Foreseeing from small pieces where a 2-RDM bound needs help: 6 electrons in 6 orbitals of the molecule C[SiH](C)N with its Si–C3 bond stretched to 2.20 Å

The molecule C₂H₉NSi (SMILES C[SiH](C)N, with its heavy atoms numbered from the left), with its Si–C3 bond stretched from 1.90 to 2.20 Å. Bond lengths in Å: Si–N 1.73; Si–H8 1.47. We keep 6 electrons in 6 localized RHF/6-31G orbitals, and freeze the other 36. Filled in the mean field: 1 = σ(Si–N), 2 = σ(Si–H8), 3 = σ(Si–C3). Empty: 4 = σ*(Si–C3), 5 = σ*(Si–N), 6 = σ*(Si–H8).

H = Σ h_pq E_pq + ½ Σ (pq|rs)(E_pq E_rs − δ_qr E_ps), where E_pq = a_p†a_q + b_p†b_q, and a and b annihilate up and down electrons. Our bounds are for this finite model, defined by these rounded integrals, with h_pq = h_qp, (pq|rs) = (qp|rs) = (rs|pq) and all others zero. Repulsion integrals under 10 were replaced by their mean field. All energies are in millihartree.
h11 = −2537, h22 = −2180, h33 = −2022, h44 = −1588, h55 = −1602, h66 = −1536, h12 = −88, h13 = −59, h14 = −11, h15 = −7, h16 = −23, h23 = −69, h24 = −56, h25 = −47, h26 = −89, h34 = −155, h35 = −26, h36 = −54, h45 = −31, h46 = −64, h56 = −30
(11|11) = 701, (11|22) = 275, (11|33) = 256, (11|44) = 295, (11|55) = 485, (11|66) = 308, (22|22) = 575, (22|33) = 251, (22|44) = 274, (22|55) = 312, (22|66) = 504, (33|33) = 523, (33|44) = 450, (33|55) = 285, (33|66) = 271, (44|44) = 427, (44|55) = 309, (44|66) = 292, (55|55) = 417, (55|66) = 328, (66|66) = 482
(14|14) = 14, (15|15) = 104, (16|16) = 13, (24|24) = 15, (25|25) = 22, (26|26) = 123, (34|34) = 114, (35|35) = 15, (36|36) = 13, (45|45) = 25, (46|46) = 19, (56|56) = 27
(11|12) = 12, (11|14) = −32, (11|15) = −121, (11|16) = −25, (11|25) = 35, (11|26) = 45, (11|34) = 56, (11|35) = 27, (11|45) = 55, (11|46) = −10, (11|56) = 55, (22|15) = 35, (22|16) = 30, (22|26) = −81, (22|34) = 52, (22|35) = −14, (22|36) = 33, (22|45) = −15, (22|46) = 12, (33|14) = 26, (33|15) = 29, (33|23) = 11, (33|24) = 28, (33|25) = −11, (33|26) = 40, (33|34) = −61, (33|46) = 22, (33|56) = −16, (44|14) = 20, (44|15) = 25, (44|24) = 18, (44|26) = 43, (44|34) = −37, (44|46) = 12, (55|14) = −14, (55|15) = −43, (55|16) = −10, (55|25) = 10, (55|26) = 45, (55|34) = 56, (55|45) = 21, (55|56) = 21, (66|15) = 28, (66|16) = 22, (66|26) = −66, (66|34) = 54, (66|36) = 25
(12|26) = 11, (13|34) = 10, (14|15) = 24, (15|16) = 21, (15|34) = 10, (15|45) = −18, (15|56) = −17, (23|26) = 12, (24|46) = 13, (25|56) = 20, (26|34) = 13, (34|36) = 12, (35|45) = 17, (36|46) = 12

We want to raise a lower bound on the energy E of the lowest singlet. In a large molecule, trying every condition would be too slow. Can small pieces of it, as in the method of increments, tell us which to add? The variational 2-RDM (two-electron reduced density matrix) lower bound, or bootstrap, is a semidefinite program. Its unknowns are the one- and two-body moments (expectation values), and it minimizes ⟨H⟩ under conditions that the true state meets. The moments that it finds, the minimizer, need not be those of any state. They can be taken real, and averaged over spin rotations. We start with the sum rules ⟨N⟩ = 6, ⟨E_pq N⟩ = 6⟨E_pq⟩ and ⟨S²⟩ = 0, and with ⟨O†O⟩ ≥ 0 for every O that removes two electrons (the P condition), adds two (Q) or moves one (G). At each step we try several further conditions, and keep the cheapest that gains at least three quarters as much as the best.

For orbital 1, say, α1 = a1†a1, β1 = b1†b1, α1′ = 1 − α1, n1 = E11, m1 = 2 − n1, S1 is its spin, and d1 projects on double occupation. A configuration lists the number of electrons in each orbital. The upper bound comes from a truncated configuration-interaction (CI) trial state, here multireference CISD (up to two electrons moved from 222000 or 220200), at −8584.800. Its main configurations, with their weights rounded down, are 222000 97.2%, 220200 1.3%, 202002 0.78%, 022020 0.34%, 022110 0.04%, 220101 0.03%. We build several such states with the help of full CI, which is affordable here, and pick one with a small error. Full CI also guides the search, by showing how much is left to gain. Numbers are computed in floating point unless they are called proved. Proved bounds are rounded outwards. Unproved energies and gains can be off by 1 in their last digit, as we round them so that they add up. Working uses the printed numbers, an expectation value given without working uses the unrounded moments, and a 0 may be a small number rounded.

We group each empty orbital with the filled one with which it has the largest exchange integral (pq|pq), which gives {1,5}, {2,6} and {3,4}. A piece is a few of these groups, with the other orbitals frozen at their mean-field occupations. P, Q and G are exact for two electrons or two holes, so the error starts with pairs of groups. We compare them with the lowest singlet of each such piece that has two to four empty orbitals.
piece | filled orbitals | largest integral that excites both | gap
{1,2,5,6} | σ(Si–N) and σ(Si–H8) | none | 0.173
{1,3,4,5} | σ(Si–N) and σ(Si–C3) | (15|34) = 10 | 0.274
{2,3,4,6} | σ(Si–H8) and σ(Si–C3) | (26|34) = 13 | 0.380
If these errors simply added, the whole bound's would be 0.827.

Step 1. P, Q and G give −8586.994, which leaves a gap of 2.194. We show a few of the moments, rounded, in units of 10⁻⁴. We mostly pick ones that differ a lot from the trial state's, or that a test below depends on.
moment | meaning | trial state | minimizer
m2n5 | holes in σ(Si–H8) times electrons in σ*(Si–N) | 7 | 116
m2n6 | holes in σ(Si–H8) times electrons in σ*(Si–H8) | 325 | 368
m3n5 | holes in σ(Si–C3) times electrons in σ*(Si–N) | 7 | 111
n5n6 | electrons in σ*(Si–N) times electrons in σ*(Si–H8) | 3 | 106
E51² | a pair from σ(Si–N) to σ*(Si–N) | −1181 | −1279
E62² | a pair from σ(Si–H8) to σ*(Si–H8) | −1777 | −1857
E65² | a pair from σ*(Si–N) to σ*(Si–H8) | 29 | 52
Against the trial state, the minimizer changes the terms of H that move no electrons by +3.73. Among the others, it saves most on moving a pair from σ(Si–N) to σ*(Si–N) (−1.02), then a pair from σ(Si–H8) to σ*(Si–H8) (−0.98), then a pair from σ(Si–C3) to σ*(Si–C3) (−0.49).
With K = n4 + n5 + n6 electrons excited, ⟨K(K − 1)⟩/⟨K⟩ would be 1 for double excitations alone. It is 1.02 in the trial state and 1.94 in the minimizer, whose excitations come in larger bunches.

To find the numbered tests, we scan thousands of simple inequalities at the minimizer, and pick a few that it breaks, favouring short ones with a large estimated gain.

Erdahl's T1 condition is ⟨O†O + OO†⟩ ≥ 0 for any sum O of products of three annihilators. The three-body terms cancel.
(1) This tests the amplitude for moving a pair from σ*(Si–N) to σ*(Si–H8) with the T1 operators u = a2a6b6, v = a2a5b5 and w = a2a4b4, writing (u,v) for ⟨u†v + vu†⟩.
(u,u) = ⟨α2α6β6 + α2′α6′β6′⟩ = ⟨½ m2 + d6 − ½ m2n6⟩ = ½(191) + 92 − ½(368) = 3.5
(v,v) = ⟨α2α5β5 + α2′α5′β5′⟩ = ⟨½ m2 + d5 − ½ m2n5⟩ = ½(191) + 50 − ½(116) = 87.5
(w,w) = ⟨α2α4β4 + α2′α4′β4′⟩ = ⟨½ m2 + d4 − ½ m2n4⟩ = ½(191) + 154 − ½(99) = 200
(u,v) = ⟨a6†b6†b5a5⟩ = ⟨½ E65²⟩ = ½(52) = 26
(u,w) = ⟨a6†b6†b4a4⟩ = ⟨½ E64²⟩ = ½(77) = 38.5
(v,w) = ⟨a5†b5†b4a4⟩ = ⟨½ E54²⟩ = ½(58) = 29
For O = 9u − 2v − w, (O,O) = 81(3.5) + 4(87.5) + 200 − 36(26) − 18(38.5) + 4(29) = −679.5, which is impossible. The trial state gives 276.

T2 is like T1, but for products of a creator followed by two annihilators. Braces limit O to some orbitals. Doublet or quartet limits O to that spin. We can ask that a few orbitals have a positive reduced density matrix, with only the electron numbers and spins that the other orbitals can complete. Its higher moments are new unknowns, shared with any other condition on those orbitals.
A condition's cost is its number of Lagrange multipliers: one for an equation or inequality, and r(r + 1)/2 for each spin block with r rows, which makes 2034 for P, Q and G. Its gain is the rise in the bound when we add it and solve again. Its gain in its piece is defined in the same way, for the piece made of its own orbitals, with the conditions kept so far that lie there.
condition | cost | gain in its piece | gain
T1 on {1,3,4,5} | 220 | 0.270 | 0.261
T1 on {2,3,4,6} | 220 | 0.377 | 0.353
quartet T2 on {1,2,5,6} | 300 | 0.171 | 0.348
quartet T2 on {2,3,4,6} | 300 | 0.377 | 0.460
density matrix of {1,2,5,6} | 860 | 0.173 | 0.572
density matrix of {1,3,4,5} | 860 | 0.274 | 0.458
We keep quartet T2 on {2,3,4,6}, and the gap falls to 1.734.

Step 2.
moment | meaning | trial state | minimizer
m1m2 | holes in σ(Si–N) times holes in σ(Si–H8) | 1 | 101
m1n4 | holes in σ(Si–N) times electrons in σ*(Si–C3) | 15 | 114
m1n5 | holes in σ(Si–N) times electrons in σ*(Si–N) | 158 | 196
n4n5 | electrons in σ*(Si–C3) times electrons in σ*(Si–N) | 8 | 107
E51² | a pair from σ(Si–N) to σ*(Si–N) | −1181 | −1273
⟨K(K − 1)⟩/⟨K⟩ is 1.84, against 1.02 in the trial state.

The negative eigenvalues of the whole T1 matrix, over spin orbitals, add up to −778 in those units, with most weight on products of the orbitals 145 (8%), 236 (8%), 126 (7%) and 134 (7%). Those of T2 add up to −3361, led by 3†15 (3%), 2†15 (2%), 4†35 (2%) and 4†26 (2%).

(2) This tests the amplitude for moving an electron from σ(Si–H8) to σ*(Si–N) with the T1 operators u = a1a4a5, v = a1a4a6 and w = a1a2a4.
(u,u) = ⟨α1α4α5 + α1′α4′α5′⟩ = ⟨½ m1 − ¼ m1n4 − ¼ m1n5 + ¼ n4n5 + ⅓ S1·S4 + ⅓ S1·S5 + ⅓ S4·S5⟩ = 2
(v,v) = ⟨α1α4α6 + α1′α4′α6′⟩ = ⟨½ m1 − ¼ m1n4 − ¼ m1n6 + ¼ n4n6 + ⅓ S1·S4 + ⅓ S1·S6 + ⅓ S4·S6⟩ = 15
(w,w) = ⟨α1α2α4 + α1′α2′α4′⟩ = ⟨½ n4 + ¼ m1m2 − ¼ m1n4 − ¼ m2n4 + ⅓ S1·S2 + ⅓ S1·S4 + ⅓ S2·S4⟩ = 137
(u,v) = ⟨−a6†a5α1′ + a6†a5α4⟩ = ⟨−⅙ E65m1 + ⅙ E65n4 − ⅙ E61E15 − ⅙ E45E64⟩ = −13
(u,w) = ⟨a5†a2α1′ − a5†a2α4⟩ = ⟨⅙ E52m1 − ⅙ E52n4 + ⅙ E51E12 + ⅙ E42E54⟩ = 29
(v,w) = ⟨a6†a2α1′ − a6†a2α4⟩ = ⟨⅙ E62m1 − ⅙ E62n4 + ⅙ E61E12 + ⅙ E42E64⟩ = −1
For O = 5u + 2v − w, (O,O) = 25(2) + 4(15) + 137 + 20(−13) − 10(29) − 4(−1) = −299, which is impossible. The trial state gives 182.

T2′ extends T2 by letting each of its two squares add its own single annihilators, on any of the same orbitals, to O.
condition | cost | gain in its piece | gain
T1 on {1,2,5,6} | 220 | 0.171 | 0.263
density matrix of {1,2,5,6} | 860 | 0.173 | 0.548
density matrix of {1,3,4,5} | 860 | 0.274 | 0.467
T2′ on {1,2,5,6} | 2928 | 0.173 | 0.419
T2′ on {1,3,4,5} | 2928 | 0.274 | 0.356
T2′ on {2,3,4,6} | 2928 | 0.003 | 0.111
We keep the density matrix of {1,2,5,6}, and the gap falls to 1.186.

Step 3.
moment | meaning | trial state | minimizer
m1m3 | holes in σ(Si–N) times holes in σ(Si–C3) | 5 | 105
m1n4 | holes in σ(Si–N) times electrons in σ*(Si–C3) | 15 | 115
m1n5 | holes in σ(Si–N) times electrons in σ*(Si–N) | 158 | 185
n4n5 | electrons in σ*(Si–C3) times electrons in σ*(Si–N) | 8 | 106
E51² | a pair from σ(Si–N) to σ*(Si–N) | −1181 | −1238
⟨K(K − 1)⟩/⟨K⟩ is 1.51, against 1.02 in the trial state.

(3) This tests the amplitude for moving an electron from σ*(Si–N) to σ*(Si–H8) with the T1 operators u = a1a4a5, v = a1a2a6 and w = a1a4a6.
(u,u) = ⟨α1α4α5 + α1′α4′α5′⟩ = ⟨½ m1 − ¼ m1n4 − ¼ m1n5 + ¼ n4n5 + ⅓ S1·S4 + ⅓ S1·S5 + ⅓ S4·S5⟩ = 2
(v,v) = ⟨α1α2α6 + α1′α2′α6′⟩ = ⟨½ n6 + ¼ m1m2 − ¼ m1n6 − ¼ m2n6 + ⅓ S1·S2 + ⅓ S1·S6 + ⅓ S2·S6⟩ = 3
(w,w) = ⟨α1α4α6 + α1′α4′α6′⟩ = ⟨½ m1 − ¼ m1n4 − ¼ m1n6 + ¼ n4n6 + ⅓ S1·S4 + ⅓ S1·S6 + ⅓ S4·S6⟩ = 26
(u,v) = ⟨a4†a5†a6a2⟩ = ⟨⅙ E42E56 − ⅙ E52E46⟩ = 3
(u,w) = ⟨−a6†a5α1′ + a6†a5α4⟩ = ⟨−⅙ E65m1 + ⅙ E65n4 − ⅙ E61E15 − ⅙ E45E64⟩ = −19
(v,w) = ⟨−a4†a2α1′ + a4†a2α6⟩ = ⟨−⅙ E42m1 + ⅙ E42n6 − ⅙ E41E12 − ⅙ E62E46⟩ = 3
For O = 2u − v + w, (O,O) = 4(2) + 3 + 26 − 4(3) + 4(−19) − 2(3) = −57, which is impossible. The trial state gives 19.4.

condition | cost | gain in its piece | gain
quartet T2 on {1,2,5,6} | 300 | 0.000 | 0.000
quartet T2 on {1,3,4,5} | 300 | 0.270 | 0.237
density matrix of {1,3,4,5} | 860 | 0.274 | 0.385
density matrix of {2,3,4,6} | 860 | 0.003 | 0.223
T2′ on {1,2,5,6} | 2928 | 0.000 | 0.000
T2′ on {2,3,4,6} | 2928 | 0.003 | 0.083
The last addition has cut the gain of T2′ on {1,2,5,6} from 0.419 to 0.000. We keep the density matrix of {1,3,4,5}, and the gap falls to 0.801.

Step 4.
moment | meaning | trial state | minimizer
m1m3 | holes in σ(Si–N) times holes in σ(Si–C3) | 5 | 26
m1n6 | holes in σ(Si–N) times electrons in σ*(Si–H8) | 7 | 24
m2n6 | holes in σ(Si–H8) times electrons in σ*(Si–H8) | 325 | 343
n4n6 | electrons in σ*(Si–C3) times electrons in σ*(Si–H8) | 11 | 36
E62² | a pair from σ(Si–H8) to σ*(Si–H8) | −1777 | −1817
Against the trial state, the minimizer changes the terms of H that move no electrons by +1.96. Among the others, it saves most on moving a pair from σ(Si–H8) to σ*(Si–H8) (−0.49), then a pair from σ(Si–N) to σ*(Si–N) (−0.35), then a pair from σ(Si–C3) to σ*(Si–C3) (−0.27).
⟨K(K − 1)⟩/⟨K⟩ is 1.21, against 1.02 in the trial state.

The negative eigenvalues of T1 add up to −192, led by 236 (14%), 145 (12%), 234 (12%) and 156 (9%). Those of T2 add up to −687, led by 4†26 (5%), 6†34 (5%), 3†15 (4%) and 2†15 (4%).

(4) This tests the amplitude for moving an electron from σ*(Si–C3) to σ*(Si–H8) with the T1 operators u = a1a2a6, v = a1a5a6 and w = a1a2a4.
(u,u) = ⟨α1α2α6 + α1′α2′α6′⟩ = ⟨½ n6 + ¼ m1m2 − ¼ m1n6 − ¼ m2n6 + ⅓ S1·S2 + ⅓ S1·S6 + ⅓ S2·S6⟩ = ½(181) + ¼(16) − ¼(24) − ¼(343) + ⅓(−1) + ⅓(0) + ⅓(−1) ≈ 2.1
(v,v) = ⟨α1α5α6 + α1′α5′α6′⟩ = ⟨½ m1 − ¼ m1n5 − ¼ m1n6 + ¼ n5n6 + ⅓ S1·S5 + ⅓ S1·S6 + ⅓ S5·S6⟩ = ½(98) − ¼(171) − ¼(24) + ¼(15) + ⅓(−1) + ⅓(0) + ⅓(−3) ≈ 2.7
(w,w) = ⟨α1α2α4 + α1′α2′α4′⟩ = ⟨½ n4 + ¼ m1m2 − ¼ m1n4 − ¼ m2n4 + ⅓ S1·S2 + ⅓ S1·S4 + ⅓ S2·S4⟩ = ½(311) + ¼(16) − ¼(38) − ¼(36) + ⅓(−1) + ⅓(0) + ⅓(−1) ≈ 140
(u,v) = ⟨−a5†a2α1′ + a5†a2α6⟩ = ⟨−⅙ E52m1 + ⅙ E52n6 − ⅙ E51E12 − ⅙ E62E56⟩ = −⅙(5) + ⅙(0) − ⅙(2) − ⅙(1) ≈ −1.3
(u,w) = ⟨a6†a4 − a6†a4α1′ − a6†a4α2′⟩ = ⟨½ E64 − ⅙ E64m1 − ⅙ E64m2 − ⅙ E61E14 − ⅙ E62E24⟩ = ½(48) − ⅙(−4) − ⅙(20) − ⅙(−4) − ⅙(8) ≈ 20.7
(v,w) = ⟨a5†a6†a4a2⟩ = ⟨⅙ E52E64 − ⅙ E62E54⟩ = ⅙(1) − ⅙(−3) ≈ 0.7
For O = 7u + 2v − w, (O,O) = 49(2.1) + 4(2.7) + 140 + 28(−1.3) − 14(20.7) − 4(0.7) ≈ −75, which is impossible. The trial state gives 42.

condition | cost | gain in its piece | gain
T1 on {1,3,4,5} | 220 | 0.000 | 0.000
quartet T2 on {1,2,5,6} | 300 | 0.000 | 0.000
quartet T2 on {1,3,4,5} | 300 | 0.000 | 0.000
T2′ on {1,2,5,6} | 2928 | 0.000 | 0.000
T2′ on {2,3,4,6} | 2928 | 0.003 | 0.097
We keep T2′ on {2,3,4,6}, and the gap falls to 0.704.

Step 5. The unit is now 10⁻⁵.
moment | meaning | trial state | minimizer
m1m3 | holes in σ(Si–N) times holes in σ(Si–C3) | 45 | 247
m1n6 | holes in σ(Si–N) times electrons in σ*(Si–H8) | 73 | 218
m2n6 | holes in σ(Si–H8) times electrons in σ*(Si–H8) | 3249 | 3418
m3n5 | holes in σ(Si–C3) times electrons in σ*(Si–N) | 70 | 279
E62² | a pair from σ(Si–H8) to σ*(Si–H8) | −17774 | −18169
⟨K(K − 1)⟩/⟨K⟩ is 1.19, against 1.02 in the trial state.

(5) This tests the amplitude for moving an electron from σ*(Si–C3) to σ*(Si–H8) with the T1 operators u = a1a2a6, v = a1a2a4 and w = a1a3a6.
(u,u) = ⟨α1α2α6 + α1′α2′α6′⟩ = ⟨½ n6 + ¼ m1m2 − ¼ m1n6 − ¼ m2n6 + ⅓ S1·S2 + ⅓ S1·S6 + ⅓ S2·S6⟩ = 24
(v,v) = ⟨α1α2α4 + α1′α2′α4′⟩ = ⟨½ n4 + ¼ m1m2 − ¼ m1n4 − ¼ m2n4 + ⅓ S1·S2 + ⅓ S1·S4 + ⅓ S2·S4⟩ = 1411
(w,w) = ⟨α1α3α6 + α1′α3′α6′⟩ = ⟨½ n6 + ¼ m1m3 − ¼ m1n6 − ¼ m3n6 + ⅓ S1·S3 + ⅓ S1·S6 + ⅓ S3·S6⟩ = 822
(u,v) = ⟨a6†a4 − a6†a4α1′ − a6†a4α2′⟩ = ⟨½ E64 − ⅙ E64m1 − ⅙ E64m2 − ⅙ E61E14 − ⅙ E62E24⟩ = 206
(u,w) = ⟨−a3†a2α1′ + a3†a2α6⟩ = ⟨−⅙ E32m1 + ⅙ E32n6 − ⅙ E31E12 − ⅙ E62E36⟩ = 49
(v,w) = ⟨a3†a6†a4a2⟩ = ⟨⅙ E32E64 − ⅙ E62E34⟩ = −117
For O = 14u − 2v − w, (O,O) = 196(24) + 4(1411) + 822 − 56(206) − 28(49) + 4(−117) = −2206, which is impossible. The trial state gives 671.

condition | cost | gain in its piece | gain
T1 on {1,3,4,5} | 220 | 0.000 | 0.000
quartet T2 on {1,2,5,6} | 300 | 0.000 | 0.000
density matrix of {2,3,4,6} | 860 | 0.000 | 0.165
T2′ on {1,3,4,5} | 2928 | 0.000 | 0.000
We keep the density matrix of {2,3,4,6}, and the gap falls to 0.539.

In one more step we solve with 2 conditions, but find none that narrows the gap, so we stop.

At three of the five steps, a condition with the largest gain in its piece also gained most in the whole. But at one of those steps it shared that largest gain with one that did worse in the whole. These five additions cost 5808. Leaving out each addition in turn would lose 0.000, 0.481, 0.424, 0.000 and 0.165. So T2′ on {2,3,4,6}, for one, could now be dropped. For comparison, P, Q and G would leave 0.407 with all of T1 at a cost of 2695, or 0.160 with all of T2′ at a cost of 30201.

For the conditions that we kept, the Lagrange multipliers write H as a constant plus terms with nonnegative expectation values (a sum-of-squares certificate, too long to print). Rounding them and the trial state, checking in exact arithmetic and rounding the result outwards proves −8585.340 ≤ E ≤ −8584.799.
Evaluating the certificate in the trial state shows where the remaining gap is, rounded so as to add up: 0.042 in P, 0.107 in Q, 0.156 in G, 0.119 in the density matrix of {1,2,5,6}, 0.064 in the density matrix of {1,3,4,5} and 0.051 in the density matrix of {2,3,4,6}. The other conditions have under 0.001 each. Full CI gives −8584.951, so 0.151 of the gap is the trial state's own error.